Carrying a lower bound's operators from one molecule to another: 7 electrons in 6 orbitals of CH₂=CH···CH₃···SH with C1 1.93 Å from C5 and 2.22 Å from S

The reacting complex CH₂=CH···CH₃···SH, with C1 1.93 Å from C5 and 2.22 Å from S, in a straight line. Its heavy atoms lie in the xy plane. Bond lengths in Å: C5–C6 1.32. We keep 7 electrons in 6 localized ROHF/6-31G orbitals of the doublet, and freeze the other 34. Filled in the mean field: 1 = σ(C1–C5), 2 = p(S), 3 = πz(C5–C6). Half filled: 4 = pz(S). Empty: 5 = πz*(C5–C6), 6 = σ*(C1–C5).

Let a_p and b_p remove an up and a down electron from orbital p, and E_pq = a_p†a_q + b_p†b_q. Then H = Σ h_pq E_pq + ½ Σ (pq|rs) (E_pq E_rs − δ_qr E_ps) is defined by these rounded integrals, with h_pq = h_qp and (pq|rs) = (qp|rs) = (rs|pq). Any others are set to zero. That can drop small repulsion integrals. With that and the rounding, this H is only a model of the active space. Energies are in millihartree.
h11 = −2209, h22 = −1888, h33 = −1805, h44 = −1850, h55 = −1584, h66 = −1724, h12 = 45, h16 = 84, h26 = 55, h34 = 8, h35 = −203, h45 = −4
(11|11) = 555, (11|22) = 181, (11|33) = 339, (11|44) = 167, (11|55) = 379, (11|66) = 508, (22|22) = 471, (22|33) = 119, (22|44) = 420, (22|55) = 123, (22|66) = 224, (33|33) = 448, (33|44) = 115, (33|55) = 462, (33|66) = 301, (44|44) = 476, (44|55) = 117, (44|66) = 204, (55|55) = 504, (55|66) = 335, (66|66) = 538
(12|12) = 7, (13|13) = 16, (15|15) = 25, (16|16) = 146, (24|24) = 26, (26|26) = 21, (35|35) = 138, (36|36) = 8, (46|46) = 2, (56|56) = 15
(11|12) = 9, (11|16) = −49, (11|26) = −55, (11|34) = 3, (11|35) = 98, (22|12) = −11, (22|16) = 44, (22|26) = 47, (22|34) = −8, (22|35) = 13, (22|45) = 4, (33|12) = 15, (33|16) = −85, (33|26) = −31, (33|34) = 10, (33|35) = −9, (33|45) = −4, (44|12) = −9, (44|16) = 38, (44|26) = 44, (44|34) = −10, (44|35) = 10, (44|45) = 4, (55|12) = 19, (55|16) = −106, (55|26) = −36, (55|34) = 10, (55|35) = 13, (55|45) = −3, (66|12) = −6, (66|16) = 24, (66|26) = −53, (66|34) = 2, (66|35) = 81, (66|45) = 2
(12|16) = −27, (12|35) = 7, (13|15) = 19, (13|23) = 2, (13|25) = 3, (13|36) = −11, (13|56) = −14, (15|23) = 2, (15|25) = 3, (15|36) = −13, (15|56) = −18, (16|26) = 2, (16|34) = −3, (16|35) = −41, (23|36) = −2, (23|56) = −2, (24|46) = 5, (25|36) = −2, (25|56) = −3, (26|34) = −2, (26|35) = −11, (34|35) = −2, (35|45) = 4, (36|56) = 10

E₀ is the lowest energy of this finite-basis H for 7 electrons with total spin 1/2. ⟨H⟩ is linear in the moments γ_pq = ⟨E_pq⟩ and Γ(pq|rs) = ⟨E_pq E_rs⟩ − δ_qr γ_ps, the spin-free one- and two-electron reduced density matrices (RDMs). As H is real, we can take the state to be real, with γ_pq = γ_qp and Γ(pq|rs) = Γ(rs|pq) = Γ(qp|sr). Minimizing ⟨H⟩ over all values of the moments that meet a chosen set of necessary conditions is a semidefinite program, and gives a lower bound (the variational 2-RDM method, or bootstrap).

Our operators are the excitations E_pq, the triplet excitations M_pq = √6 b_p†a_q, the singlet pairs S_pq = b_q a_p + b_p a_q, the triplet pairs T_pq = √6 a_q a_p, the hole pairs S† and T†, and c_p = √2 a_p and c†. The square roots only clear fractions. Averaging a state over all directions of its spin leaves γ and Γ unchanged, so we always do so, for trial states too. Then γ and Γ determine the averages of our operators' products. Normal ordering gives
⟨M_pq†M_rs⟩ = 3δ_pr γ_qs − Γ(qp|rs) − 2Γ(qs|rp)
⟨S_pq†S_rs⟩ = Γ(pr|qs) + Γ(ps|qr)
For holes, add 2δ_pq w_rs + 2δ_rs w_pq − δ_ps w_rq − δ_rq w_ps to each Γ(pq|rs), where w = δ − γ.

The N-representability conditions that we impose are:
- Sum rules, two for the number of electrons and one for the total spin: Σ γ_pp = 7, Σ_r Γ(pq|rr) = 6γ_pq and Σ Γ(pq|qp) = −12.
- Box bounds: 0 ≤ γ_pp ≤ 2, 0 ≤ Γ(pp|qq) ≤ 4, and any other γ is within ±1 and Γ within ±2.
- ⟨A†A⟩ ≥ 0 for each single operator A above.
- The square O†O has ⟨O†O⟩ ≥ 0 for every real combination O of the operators in a chosen basis, so that their moment matrix ⟨A†B⟩ is positive semidefinite. It has a block for each type of operator, and the constant 1 counts as type E. Complete blocks give the P (S, T), Q (S†, T†) and G (E, M) conditions.

This H is small enough to diagonalize, so we do that first. To make a trial state, we take the main kets of the exact lowest state, and optimize and round their amplitudes. This trial state, which we don't normalize, gives an upper bound. In its kets, pq creates the singlet pair a_p†b_q† + a_q†b_p†, pp creates a_p†b_p†, and a lone p creates a_p†.
ψ = 100|11 33 44 2⟩ + 21|22 33 44 1⟩ − 20|11 44 55 2⟩ − 14|33 44 66 2⟩ − 6|22 33 44 6⟩ − 6|26 33 44 1⟩ − 5|22 44 55 1⟩ − 4|13 44 56 2⟩ − 3|13 22 44 5⟩ + 3|44 55 66 2⟩ + 2|11 35 44 2⟩ − 2|33 44 55 2⟩ + |22 44 55 6⟩ + |26 44 55 1⟩
Its energy is U ≈ −8344.487. The orbitals hold 1.90, 1.05, 1.91, 2.00, 0.09 and 0.05 electrons. By the gap we mean U minus the lower bound, and by a gain or loss a rise or fall of the lower bound. We also solve with complete blocks beforehand, and use that bound and E₀ to judge our progress and decide when to stop.

We start from 36 operators, and add 14 by a quick search that, after each solve, takes the candidate with the highest estimated gain per operator. That gives this basis:
Complete blocks: S†, T†
Block E: E11, E16, E22, E25, E26, E33, E35, E44, E53, E55, E56, E61, E65, E66
The bound is then −8404.1.

At each step we look for single operators or small groups that would rule out the current minimizer, and shortlist them, mainly by cheap estimates that use ψ. We try each candidate by solving again, and keep the one that raises the bound most per operator. Those that we show or work through are picked afterwards: the winner, and a sample that favours large gains and violations. Choices are made before rounding, and ties or very near ties are broken arbitrarily. Gains, losses and computed bounds follow from the rounded gaps, so a very small gain or loss shows as zero. Moments, matrix entries, weights and other diagnostics are each rounded from unrounded values, so they can disagree in the last digits, or show as zero when small. Numbers are computed in floating point unless they are called proved. Proved bounds are rounded outwards, and the windows between them come from the printed numbers, as do percentages. By the minimizer we mean the optimal moments, taken near their analytic centre if they aren't unique.

In tables, O combines the new operators, and perhaps some already in the basis, so that its square has a negative average at the minimizer.

Steps 1 to 13, showing only what we keep:
step | gap | add | O | ⟨O†O⟩ | in ψ | gain
1 | 59.6 | E15 | E15 − E65 | −0.78 | 0.10 | 9.9
2 | 49.7 | E36 | E36 + E56 | −0.83 | 0.066 | 6.7
3 | 43.0 | E43 | E35 + 0.4 E43 + 0.3 E53 | −0.092 | 0.024 | 5.5
4 | 37.5 | E12 | E35 + 0.7 E12 + 0.3 E53 | −0.11 | 0.050 | 3.9
5 | 33.6 | E62 | E35 + 0.2 E53 + 0.1 E43 − 0.1 E62 − 0.06 E61 | −0.013 | 0.013 | 2.1
6 | 31.5 | E45 | E45 + 0.9 E66 | −1.4 | 0.07 | 2.0
7 | 29.52 | E32 | E56 − 0.9 E32 | −0.40 | 0.10 | 2.41
8 | 27.11 | E51 | E36 − 0.2 E51 | −0.059 | 0.048 | 2.63
9 | 24.48 | E21 | E35 + 0.2 E21 + 0.2 E53 − 0.05 E61 | −0.022 | 0.030 | 1.46
10 | 23.02 | E31 | E56 − 0.5 E31 | −0.044 | 0.027 | 1.06
11 | 21.96 | E63 | E25 + 0.9 E15 − 0.2 E63 | −0.026 | 0.11 | 0.72
12 | 21.24 | M11, M21 | M11 − 0.3 M21 | −0.072 | 0.064 | 1.32
13 | 19.92 | E34 | E55 − E66 + 0.8 E34 − 0.5 E11 + 0.5 E33 | −0.055 | 0.13 | 0.59

The dual solution is a certificate: it writes ⟨H⟩ as the bound plus nonnegative terms, such as weighted squares. A term's slack is its value in ψ, so the slacks add up to the gap and show where the bound, or ψ, falls short. In a tight certificate, an operator's square can therefore have a large weight only if the operator nearly annihilates ψ. A certificate's split into squares isn't unique, so squares that we quote in different places can come from different splits.

Step 14. The gap is 19.33. We try 48 candidates, and show 6.
Terms with most slack, taking at most one from each block: the square of E16 − 0.69 E55 − 0.5 E33 + 0.5 E22 + … with weight 132 has 2.7; the square of M11 − 0.28 M21 with weight 32 has 1.8.
The off-diagonal moments that lower the minimizer's energy most, relative to ψ, are Γ(16|16) = −0.33 (−0.26 in ψ; coefficient 146 in ⟨H⟩, counting every term with this moment), Γ(26|44) = −0.17 (−0.07 in ψ; coefficient 88 in ⟨H⟩), Γ(35|35) = −0.44 (−0.38 in ψ; coefficient 138 in ⟨H⟩) and γ26 = −0.09 (−0.03 in ψ; coefficient 110 in ⟨H⟩).
Gains from some candidates: E42 → 0.02; E52 → 0.35; M35 and M53 → 0.49; M55 → 0.39; S11 and S66 → 0.27; S25 and S46 → 0.01.
A larger group can help where its members can't. So when progress is slow, we may also add many of a block's operators at once, and repeatedly drop those that the certificate needs least. Of the groups along the way that are small enough for one step (never over 14) and keep over 15% of the gain that the pruning starts with, we take the one that gains most per operator. Blocks that are hardly violated or lack fewer than four operators are left out. A dash means that the operators added gain too little to be worth pruning, or that pruning left no such group.
block | lowest eigenvalue if complete | missing operators | gain from all | group left by pruning | its gain | per operator
E | −0.28 | 11 | 1.16 | 1, E13, E52 | 0.61 | 0.20
M | −0.50 | 34 | 8.52 | M16, M22, M35, M53, M61 | 5.16 | 1.03
S | −0.31 | 21 | 2.68 | S11, S26, S33, S55, S66 | 1.19 | 0.24
T | −0.048 | 15 | 0.55 | – | – | –
We keep M16, M22, M35, M53 and M61.

Step 15, showing only what we keep:
step | gap | add | O | ⟨O†O⟩ | in ψ | gain
15 | 14.17 | M55 | M11 − 0.9 M55 − 0.2 M21 | −0.033 | 0.062 | 0.61

With 20 operators added, the gap is 13.56. We stop here, and accept this gap against the 7.54 that complete blocks would leave. We try removing each operator in turn, and drop 18 that add little. We keep these, with a gap of 14.47:
Block E: all but the constant, E13, E14, E23, E24, E41, E42, E46, E52, E54 and E64
Block M: M11, M16, M21, M22, M35, M53, M55, M61
Block S†: all but S14†, S25†, S36† and S45†
Block T†: T23†

The sum-of-squares certificate for the conditions that we chose, rounded to rational numbers and verified in exact arithmetic, proves E₀ ≥ −8358.96. These are some of its main squares:
weight | operator | slack
196 | E35 + 0.24 E53 + 0.24 E11 + 0.22 E66 + … | 1.1
166 | E16 − 0.52 E55 − 0.45 E33 + 0.29 E22 + … | 0.9
58 | E22 + 0.87 E26 + 0.81 E44 − 0.77 E11 + … | 0.6
49 | M16 − 0.16 M61 + 0.13 M55 + 0.11 M22 + … | 0.8
To see why E35 and E53 go together, note that E35|11 44 55 2⟩ = E53|11 33 44 2⟩. These kets have amplitudes −20 and 100 in ψ, so they cancel in E35 + 0.2 E53. Its square averages to 0.0054 in ψ, against 0.083 for E35 alone.
The sum E33 + E55 counts the electrons in πz(C5–C6) and πz*(C5–C6) together, and that number fluctuates much less than its parts: its variance is 0.0014 in ψ, against 0.16 for E55 alone.
Note that E22|11 33 44 2⟩ = 0.5 E11|11 33 44 2⟩. So this ket of ψ is annihilated by E22 − 0.5 E11. Its square averages to 0.13 in ψ, against 1.1 for E22 alone.

With the trial state, we have proved −8358.96 ≤ E₀ ≤ −8344.48, a window of 14.48. Our earlier diagonalization gave E₀ ≈ −8345.56, so the lower bound is off by 13.40 and the upper by 1.08.

The next molecule: The radical C₂H₅N₂ (SMILES [CH2]CN=N, with its heavy atoms numbered from the left). Bond lengths in Å: N3–N4 1.21; C1–H5 1.07. We keep 7 electrons in 6 localized ROHF/6-31G orbitals of the doublet, and freeze the other 24. Filled in the mean field: 1 = π(N3–N4), 2 = sp(N4), 3 = σ(C1–H5). Half filled: 4 = p(C1). Empty: 5 = σ*(C1–H5), 6 = π*(N3–N4). We choose molecules whose active orbitals, when localized, have the same pattern of σ and π bonds, if any. We number each one's orbitals to match the last as well as we can, by their integrals and mean-field density, and carry each operator over by those numbers. H now has these integrals:
h11 = −2558, h22 = −2748, h33 = −2555, h44 = −2052, h55 = −1625, h66 = −2241, h12 = −12, h13 = −7, h14 = 42, h15 = −2, h16 = 203, h23 = −1, h24 = 6, h25 = 3, h26 = 14, h34 = −39, h35 = −123, h36 = 11, h45 = −8, h46 = −62, h56 = 6
(11|11) = 520, (11|22) = 474, (11|33) = 195, (11|44) = 218, (11|55) = 191, (11|66) = 538, (22|22) = 780, (22|33) = 160, (22|44) = 175, (22|55) = 158, (22|66) = 489, (33|33) = 693, (33|44) = 468, (33|55) = 643, (33|66) = 200, (44|44) = 537, (44|55) = 460, (44|66) = 229, (55|55) = 647, (55|66) = 197, (66|66) = 582
(12|12) = 36, (14|14) = 9, (16|16) = 174, (24|24) = 4, (26|26) = 43, (34|34) = 41, (35|35) = 157, (45|45) = 26, (46|46) = 13
(11|14) = −30, (11|24) = −7, (11|25) = −2, (11|34) = 14, (11|35) = 12, (11|36) = −6, (11|45) = 6, (11|46) = 33, (11|56) = −3, (22|14) = −47, (22|15) = 2, (22|16) = −150, (22|23) = 2, (22|24) = −24, (22|25) = −4, (22|26) = 5, (22|34) = 9, (22|35) = 3, (22|36) = −4, (22|45) = 3, (22|46) = 49, (22|56) = −3, (33|12) = 5, (33|13) = −3, (33|14) = 24, (33|15) = −2, (33|16) = 15, (33|24) = 10, (33|25) = 2, (33|26) = −8, (33|34) = 4, (33|35) = 3, (33|36) = 4, (33|45) = −8, (33|46) = −39, (44|12) = 4, (44|13) = −2, (44|14) = 29, (44|16) = 25, (44|24) = 13, (44|26) = −7, (44|34) = −11, (44|35) = 104, (44|36) = 4, (44|45) = −3, (44|46) = −44, (44|56) = 2, (55|12) = 5, (55|13) = −3, (55|14) = 24, (55|16) = 15, (55|24) = 10, (55|25) = 2, (55|26) = −7, (55|34) = 5, (55|35) = −12, (55|36) = 4, (55|45) = −6, (55|46) = −39, (66|14) = −30, (66|16) = 22, (66|24) = −7, (66|25) = −2, (66|34) = 13, (66|35) = 15, (66|36) = −6, (66|45) = 6, (66|46) = 33, (66|56) = −3
(12|24) = −8, (12|26) = −38, (13|16) = −2, (13|34) = 3, (13|45) = 2, (14|16) = 21, (14|24) = 3, (14|35) = 8, (14|46) = −8, (15|34) = 2, (15|45) = 2, (16|24) = 9, (16|26) = −2, (16|34) = 2, (16|35) = 7, (16|36) = −2, (16|45) = 2, (16|46) = −20, (24|26) = 8, (24|35) = 4, (24|46) = −4, (34|35) = −6, (34|36) = −6, (34|45) = 27, (34|46) = 2, (34|56) = −4, (35|45) = 6, (35|46) = −14, (35|56) = 2, (36|45) = −4, (45|56) = −4

As before, we first diagonalize H, solve with complete blocks, and make a trial state:
ψ = 200|11 22 33 4⟩ − 43|22 33 66 4⟩ − 18|11 22 55 4⟩ + 7|11 22 45 3⟩ − 7|11 33 66 4⟩ + 7|22 33 44 6⟩ − 7|22 33 66 1⟩ − 5|22 33 46 1⟩ + 4|22 55 66 4⟩ + 3|11 22 35 4⟩ + 2|11 33 44 6⟩ − 2|11 33 46 2⟩ + |11 22 35 6⟩ + |16 33 44 2⟩ − |22 45 66 3⟩
Its energy is U ≈ −10925.187, and its correlation energy, counted from its first ket, is 56. The orbitals hold 1.91, 2.00, 1.98, 1.00, 0.02 and 0.10 electrons, each rounded separately.

With the same 52 operators, the bound is −12630 and the gap is 1705. This is what removing some of them would lose, for the last H and for this one:
operator | loss before | loss now
E12 | 14.20 | 0
E26 | 102.1 | 1
E31 | 49.5 | 179
E32 | 17.1 | 66
E36 | 63.1 | 22
M11 | 2.08 | 1
T23† | 0.00 | 0

Steps 1 and 2, showing only what we keep:
step | gap | add | O | ⟨O†O⟩ | in ψ | gain
1 | 1705 | E46 | E46 + 0.7 E22 − 0.7 E33 | −5.6 | 0.07 | 785
2 | 920 | E14 | E14 + 0.7 E16 + 0.7 E35 | −5.7 | 0.11 | 671

Step 3. The gap is 248.9. We try 29 candidates, and show 6.
Terms with most slack: 34(2 + Γ(24|55)) has 68; 18(2 + Γ(16|42)) has 36.
Off the diagonal, the energy is lowered most by Γ(24|55) = −2 (0.00 in ψ; coefficient 20 in ⟨H⟩), Γ(24|33) = −2 (0.00 in ψ; coefficient 20 in ⟨H⟩) and Γ(16|42) = −2 (0.00 in ψ; coefficient 18 in ⟨H⟩).
add | O | ⟨O†O⟩ | in ψ | gain
E23 | E23 − 0.6 E43 | −0.83 | 0.36 | 2.2
E24 | E24 + 0.7 E35 + 0.7 E55 | −5.5 | 0.03 | 186.4
E42 | E42 − 0.9 E21 + 0.8 E35 | −5.7 | 1.0 | 159.7
M42 | M21 + 0.8 M42 | −7.6 | 1.9 | 115.0
M46 | M21 − M46 | −7.9 | 0.16 | 38.8
S25, S45 | S25 + S45 | −3.9 | 0.03 | 66.3
We keep E24, which moves an electron from p(C1) to sp(N4). Since E24 puts an electron into the nearly full sp(N4), it nearly annihilates ψ, and its square averages to only 0.0015 there. The new certificate has E24 in the square of E24 − 0.59 E46 + 0.28 E44 + 0.23 E16 + …, with weight 39, and its cross terms with E24 supply all of the coefficient 18 of Γ(16|42) in ⟨H⟩.

Step 4. The gap is 62.5. We try 29 candidates, and show 9.
Slack in each block or other part of the certificate, leaving out any that rounds to zero: box bounds 32, single operators 2, E 21, M 1, S† 7.
Terms with most slack: 16(2 − Γ(14|46)) has 31; the square of E46 − 0.82 E14 − 0.77 E44 − 0.61 E55 + … with weight 54 has 12.
(a) The minimizer has Γ(14|46) = 2 (0.03 in ψ; coefficient −16 in ⟨H⟩), γ44 = 0.97, γ66 = 0.15, Γ(11|66) = 0.11, Γ(16|44) = 0.02, Γ(16|61) = −0.05 and Γ(44|44) = 0. For O = M16 + 0.7 M44,
⟨O†O⟩ = [3γ66 − 2Γ(11|66) − Γ(16|61)] + 0.49[3γ44 − 3Γ(44|44)] − 1.4[2Γ(14|46) + Γ(16|44)] = 0.28 + 1.43 − 5.63 = −3.92, against 1.6 in ψ.
Adding M44 would constrain Γ(14|46), whose box-bound term has slack 31. It gains 35.1.
(b) The minimizer has Γ(16|46) = 0.44 (0.03 in ψ; coefficient −40 in ⟨H⟩). For A = M46, B = M16 and C = M61,
⟨A†A⟩ = 3γ66 − 2Γ(44|66) − Γ(46|64) = 0.10
⟨A†B⟩ = −2Γ(14|66) − Γ(16|64) = 0.02, ⟨B†B⟩ = 3γ66 − 2Γ(11|66) − Γ(16|61) = 0.28
⟨A†C⟩ = −3Γ(16|46) = −1.33, ⟨B†C⟩ = −3Γ(16|16) = 1.24, ⟨C†C⟩ = 3γ11 − 2Γ(11|66) − Γ(16|61) = 5.52
So O = A − 0.7B + 0.4C has ⟨O†O⟩ = −0.67, against 0.45 in ψ.
Adding M46 gains 3.2.
(c) The minimizer has Γ(14|46) = 2 (0.03 in ψ; coefficient −16 in ⟨H⟩). For A = S14† and B = S46†,
⟨A†A⟩ = 2 − γ11 − γ44 + Γ(11|44) + Γ(14|41) = 0
⟨A†B⟩ = −γ16 + Γ(14|46) + Γ(16|44) = 2.00, ⟨B†B⟩ = 2 − γ44 − γ66 + Γ(44|66) + Γ(46|64) = 1.06
So O = A − 0.8B has ⟨O†O⟩ = −2.5, against 0.60 in ψ.
Adding S14† would constrain Γ(14|46), whose box-bound term has slack 31. It gains 32.7.
Gains from other candidates: E41 → 31.6; E64 → 38.6; S14 and S46 → 25.5; S14, S46 and S66 → 29.8; S45† → 3.3; T14 and T46 → 19.0.
We keep E64, which moves an electron from p(C1) to π*(N3–N4).

If a square averages to −v at the minimizer, forcing it up to zero should raise the bound by about kv²/2, where k is its stiffness. A new operator often gains more than that, since it allows other squares too. One extra solve gives the stiffness of every square: 1/k = gᵀ(∇²Φ)⁻¹g, where g is the gradient of that average with respect to the independent moments, and Φ = −μ Σ log det is the interior-point solver's barrier, summed over the blocks and scalar inequalities, at the central path's point with μ = gap/200. These estimates can be a poor guide, so we leave them out at steps where box bounds account for much of the gap, and out of a step's table, or its set of worked examples, if that has an estimate far above the gap.

Step 5. The gap is 23.92. We try 29 candidates, and show 10.
Slack by part: box bounds 0.1, single operators 2.5, E 15.2, M 1.2, S† 4.9.
Off the diagonal, the energy is lowered most by Γ(34|45) = −0.22 (−0.05 in ψ; coefficient 54 in ⟨H⟩), Γ(45|45) = −0.27 (0.00 in ψ; coefficient 26 in ⟨H⟩) and Γ(35|35) = −0.22 (−0.18 in ψ; coefficient 157 in ⟨H⟩).
add | lowest eigenvector of the enlarged matrix | eigenvalue −v | eigenvector's square in ψ | k | kv²/2 | gain
E54 | 0.7 E45 + 0.6 E34 + 0.3 E54 + 0.2 E35 + … | −0.12 | 0.10 | 430 | 3.1 | 7.01
M23 | 0.7 M35 − 0.6 M23 + 0.2 M11 − 0.09 M53 + … | −0.032 | 0.0086 | 4.8 | <0.01 | 0.01
M36 | 0.6 M16 + 0.6 M11 + 0.5 M36 + 0.2 M35 + … | −0.022 | 0.0056 | 140 | 0.03 | 0.11
M41 | 0.9 M35 + 0.4 M16 + 0.2 M11 − 0.1 M41 + … | −0.064 | 0.053 | 250 | 0.51 | 1.62
M44 | 0.7 M35 − 0.6 M16 − 0.2 M11 − 0.2 M44 + … | −0.10 | 0.066 | 390 | 2.0 | 6.29
M45 | 0.8 M45 + 0.4 M11 − 0.3 M55 + 0.2 M16 + … | −0.017 | 0.022 | 250 | 0.04 | 0.14
S44, S55 | 0.7 S44 + 0.7 S55 | −0.53 | 0.018 | 27 | 3.8 | 3.27
S14† | 0.7 S33† + 0.7 S14† − 0.2 S46† + 0.1 S16† + … | −0.19 | 0.038 | 8.2 | 0.15 | 0.93
S36† | 0.7 S36† − 0.5 S44† + 0.4 S22† − 0.2 S35† + … | −0.020 | 0.028 | 260 | 0.05 | 0.11
S45† | 0.8 S13† + 0.5 S34† + 0.4 S45† + 0.2 S23† + … | −0.16 | 0.11 | 53 | 0.68 | 3.45
We keep E54, which moves an electron from p(C1) to σ*(C1–H5). The new certificate has E54 in the square of E34 + 0.83 E45 + 0.31 E35 + 0.21 E54 + …, with weight 67, and its cross terms with E54 supply 24 of the coefficient 26 of Γ(45|45) in ⟨H⟩.

Steps 6 to 10, showing only what we keep:
step | gap | add | O | ⟨O†O⟩ | in ψ | gain
6 | 16.91 | E41 | E35 − 0.7 E46 + 0.4 E41 | −0.17 | 0.17 | 3.97
7 | 12.94 | M44 | M35 − 0.1 M44 − 0.1 M53 | −0.043 | 0.014 | 3.34
8 | 9.60 | S14† | S14† + S33† | −0.65 | 0.078 | 1.15
9 | 8.45 | E42 | E35 + 0.1 E42 + 0.1 E53 | −0.012 | 0.010 | 0.83
10 | 7.62 | M64 | M35 − 0.1 M53 + 0.06 M64 − 0.05 M44 | −0.011 | 0.012 | 0.41

With 10 operators added, the gap is 7.21. We stop here to keep the program small. We try removing each operator in turn, and drop E62, M21, M55, S34†, S56† and T23†, which add little. The gap is then 7.48.

The sum-of-squares certificate for the conditions that we chose, rounded to rational numbers and verified in exact arithmetic, proves E₀ ≥ −10932.68. These are some of its main squares:
weight | operator | slack
211 | E16 − 0.33 E22 + 0.22 E61 + 0.16 E44 + … | 0.5
165 | E33 + 0.98 E55 − 0.68 E66 − 0.66 E11 + … | 0.2
159 | M35 − 0.09 M53 − 0.05 M44 + … | 0.3
35 | M16 + 0.5 M11 + 0.46 M22 − 0.21 M61 + … | 0.3
Note that E16|22 33 66 4⟩ = E61|11 22 33 4⟩. These kets have amplitudes −43 and 200 in ψ, so they cancel in E16 + 0.21 E61. Its square averages to 0.0031 in ψ, against 0.091 for E16 alone.

With the trial state, we have proved −10932.68 ≤ E₀ ≤ −10925.18, a window of 7.50, or 13% of ψ's correlation energy. Our earlier diagonalization gave E₀ ≈ −10925.72, so the lower bound is off by 6.96 and the upper by 0.54.

Here is a summary, with the gap that each H has if we give it the final basis, or complete blocks:
molecule | gap at first | added | dropped | kept | gap then | with the final basis | with complete blocks
1 | 59.6 | 20 | 18 | 52 | 14.47 | 19.17 | 7.54
2 | 1705 | 10 | 6 | 56 | 7.48 | 7.48 | 3.24